A Landau-level droplet of four spin-polarized fermions at L = 23 with second-level Coulomb repulsion: bounds from smaller clusters

Four spin-polarized fermions in the plane are restricted to one Landau level, with orbitals of angular momentum 0, 1, 2, … and total angular momentum L = 23, which leaves 72 states. A pair of relative angular momentum m (odd) has the energy V_m = [(2m − 1)!!/(2m)!!] (8m − 3)(8m − 11)/[16(2m − 1)(2m − 3)], which is 1/r in the n = 1 level, scaled. Bound the least interaction energy E.

Bounds are rounded outwards (lower ones down, upper ones up), the certificate's constant down, and the first term of each S(x) up. Gaps come from the printed numbers.

The energy is Σ V_m n_m, where n_m ≥ 0 is the mean number of pairs with that m, so conditions on the n_m bound it from below. The m of the 6 pairs sum to 4/2 times the part of L that isn't in the centre of mass, so Σ m n_m ≤ 4·23/2 = 46, a mean m ≤ 23/3. The optimum, on the convex hull of V_m, is n₇ = 4 and n₉ = 2, with V₇ ≈ 0.2184 and V₉ ≈ 0.1913, so E ≥ 4·0.2184 + 2·0.1913 → 1.25.

The guiding-centre structure factor at wave number √x is a mean square. Averaged over directions, that says S(x) = 2 exp(x/2) + Σ n_m L_m(x) ≥ 0, with Laguerre's L_m. With the first term rounded up, that optimum has S(0.5) ≈ 2.57 + 4·(−0.518) + 2·(−0.453) ≈ −0.4. Imposing it at 19 points up to x = 5 gives 1.30, at n₅ ≈ 1.92, n₇ ≈ 2.12 and n₁₁ ≈ 1.96 (rounded afterwards). The rounded certificate is V_m ≥ 0.4019 − 0.0175 m + 0.118 L_m(0.5) for m = 1, 3, …, 23, so E ≥ 6·0.4019 − 0.0175·46 − 0.118·2.57 ≥ 1.30.

Clusters give another bound. Let e_k(M) be the least energy of k particles with angular momentum M. Any k of the four have the same energy per pair as the whole, and a mean internal M ≤ 23(k − 1)/3, so the lower convex hull of e_k over all M ≤ 23 bounds that energy. Only M near the mean are listed, but the hull also takes in the others, bounded by diagonalization or by the hull for k − 1.
k = 3, mean M ≤ 46/3: for M = 11 to 20, e₃ ≥ 0.8495, 0.7437, 0.7437, 0.7316, 0.6518, 0.6518, 0.6419, 0.5885, 0.5885, 0.5809. The hull rests on M = 15 and 18, so E ≥ (6/3)·[(8/9)·0.6518 + (1/9)·0.5885] ≥ 1.28.

From above, the best single configuration, in the orbitals 4, 5, 6, 8, has n₁, n₃, …, n₁₅ ≈ 0.90, 0.90, 0.81, 0.84, 1.20, 0.93, 0.42, 0 and, from all its unrounded n_m, E ≤ 1.60. Diagonalization gives 0.05, 0.77, 1.88, 1.26, 0.72, 0.57, 0.43, 0.24 and E ≤ 1.42, with one unit of L in the centre of mass.
bound | largest matrix | E ≥ | gap/1.42 | time
pairs | 1 | 1.25 | 12% | –
pairs and S(x) | 1 | 1.30 | 8.5% | 3 ms
k = 3 | 33 | 1.28 | 9.9% | 20 ms

For L = 20 to 25, the best of these methods, rerun at each L, put E in [1.40, 1.55], [1.37, 1.52], [1.33, 1.42], [1.30, 1.42], [1.27, 1.39], [1.24, 1.37].